Magnetization steps of spins 3/2 on a centred cube

All 9 sites have spin s = 3/2. H = Σ J Sᵢ·Sⱼ over 20 bonds:
J = 1 on the path 1–2–…–9, 1–4, 1–6, 1–9, 2–7, 2–9, 3–8, 3–9, 4–9, 5–8, 5–9, 6–9, 7–9
Bound the lowest energy E(S) of each total spin. With M the total Sᶻ, which M are provably the ground state's in H − hM?

Bounds on E(S) are rounded outwards (lower ones down, upper ones up). Gaps, steps and percentages come from the printed numbers.

The polarized state has E(27/2) = 20×2.25 = 45. A magnon Σ uᵢS⁻ᵢ lowers this by ε if εuᵢ = Σⱼ J sⱼ(uᵢ − uⱼ). Here Σⱼ J sⱼ is 6 on {1…8} and 12 on {9}, which leads to ε(ε − 9/2)³(ε − 15/2)³(ε − 21/2)(ε − 27/2) = 0. The largest ε is 13.5. With each spin split into 2s spins 1/2, magnons are bosons whose hard cores and SᶻSᶻ repulsion (J > 0) only raise the energy, so E(27/2 − k) ≥ 45 − 13.5k, and ε is the saturation field. A mode with this ε has u = 1 on {1…8} and −8 on {9}.

For S = 21/2, split H − (103/10)M into solvable pieces and their symmetry images, whose minima add up to a lower bound. S(A) sums the spins on the sites A, and a ⊗ b → c gives the sizes of two spins and of their sum. M′ is a piece's own M:
  (3/10) S₉·S(1,3,5,7) − (33/20)M′ is least at 3/2 ⊗ 6 → 9/2: (3/10)×(−21/2) − (33/20)×(9/2) = −423/40; likewise S₉·S(2,4,6,8)
  (7/60) S(1,2,9)² − (7/12)M′ is least at spin 3/2: (7/60)×(15/4) − (7/12)×(3/2) = −7/16 [12 images]
  (23/60) S(1,3)·S(2,4) − (23/10)M′ is least at 3 ⊗ 3 → 5: (23/60)×3 − (23/10)×5 = −207/20 [6 images]
Bonds in several pieces get their full J: 2×23/60 + 7/30 = 1 on 1–2; 3/10 + 3×7/30 = 1 on 1–9 (and bonds equivalent by symmetry). The pieces' fields total 3×23/10 + 33/20 + 3×7/12 = 103/10 on 1…8; 2×33/20 + 12×7/12 = 103/10 on 9. Subtract the squares' s(s+1) terms, 63/4. The sum is −2×423/40 − 12×7/16 − 6×207/20 − 63/4 = −417/4, so at M = S, E(S) ≥ −417/4 + (103/10)S.

A moment bound minimizes ⟨H⟩ requiring only ⟨O†O⟩ ≥ 0 for spin polynomials O of a given degree (at degree 3, scalars and vectors on connected sites), and that S² acts as S(S+1) in the moments used. From degree 2 it also uses two facts about a sector's lowest state: ⟨[H, Sᵢ·Sⱼ×Sₖ]⟩ = 0, and ⟨[O, [H, O]]⟩ ≥ 0 for O = Σ c Sᵢ·Sⱼ. At S = 21/2 the sizes are 4 (<0.1 s), 38 (<0.1 s) and 226 (0.5 s) moments. Certified bounds on E(S), with the pieces retuned for each S:
S | multiplets | magnons ≥ | pieces ≥ | degree 1 ≥ | degree 2 ≥ | degree 3 ≥ | trial ≤
25/2 | 8 | 31.500 | 29.500 | 9.648 | 31.499 | 31.499 | 31.500
23/2 | 36 | 18.000 | 15.571 | 0.758 | 18.999 | 18.999 | 19.001
21/2 | 120 | 4.500 | 3.900 | −7.383 | 7.499 | 7.499 | 7.501
19/2 | 321 | −9.000 | −4.929 | −14.773 | −0.126 | −0.001 | 0.001
17/2 | 720 | −22.500 | −12.334 | −21.413 | −6.986 | −6.805 | −6.800
15/2 | 1392 | −36.000 | −19.000 | −27.303 | −13.094 | −12.888 | −12.879
13/2 | 2352 | −49.500 | −25.000 | −32.443 | −18.445 | −18.239 | −18.226
11/2 | 3501 | −63.000 | −30.334 | −36.833 | −23.037 | −22.848 | −22.831
9/2 | 4600 | −76.500 | −35.000 | −40.471 | −26.870 | −26.707 | −26.688
7/2 | 5300 | −90.000 | −39.000 | −43.359 | −29.943 | −29.808 | −29.790
5/2 | 5256 | −103.500 | −41.667 | −45.495 | −32.255 | −32.148 | −32.132
3/2 | 4269 | −117.000 | −43.000 | −46.876 | −33.806 | −33.723 | −33.711
1/2 | 2400 | −130.500 | −43.000 | −47.482 | −34.594 | −34.594 | −34.523
At S = 1/2 the degree 3 minimization didn't converge, so the previous column's bound is repeated.

Relative to the spectrum's width, about 45 + 34.523 = 79.523, the worst gaps to the trial energies are 121% for magnons (at S = 1/2), 12% for pieces (at S = 5/2), 27% for degree 1 (at S = 25/2), 0.28% for degree 2 (at S = 13/2) and 0.089% for degree 3 (at S = 1/2).

M = S is lowest wherever its trial energy − hS is below the lower bound − hS′ of every other spin S′. That proves these steps below saturation:
  M = 1/2 between h = 0 and −33.723 + 34.523 = 0.8
  M = 3/2 between h = −33.711 + 34.594 = 0.883 and −32.148 + 33.711 = 1.563
  M = 5/2 between h = −32.132 + 33.723 = 1.591 and −29.808 + 32.132 = 2.324
  M = 7/2 between h = −29.79 + 32.148 = 2.358 and −26.707 + 29.79 = 3.083
  M = 9/2 between h = −26.688 + 29.808 = 3.12 and −22.848 + 26.688 = 3.84
  M = 11/2 between h = −22.831 + 26.707 = 3.876 and −18.239 + 22.831 = 4.592
  M = 13/2 between h = −18.226 + 22.848 = 4.622 and −12.888 + 18.226 = 5.338
  M = 15/2 between h = −12.879 + 18.239 = 5.36 and −6.805 + 12.879 = 6.074
  M = 17/2 between h = −6.8 + 12.888 = 6.088 and −0.001 + 6.8 = 6.799
  M = 19/2 between h = 0.001 + 6.805 = 6.806 and 7.499 − 0.001 = 7.498
  M = 21/2 between h = 7.501 + 0.001 = 7.502 and 18.999 − 7.501 = 11.498
  M = 23/2 between h = 19.001 − 7.499 = 11.502 and 31.5 − 19.001 = 12.499
  M = 25/2 between h = 31.5 − 18.999 = 12.501 and 45 − 31.5 = 13.5
The widest of these, at 7/9 of the full M, spans 30% of the saturation field.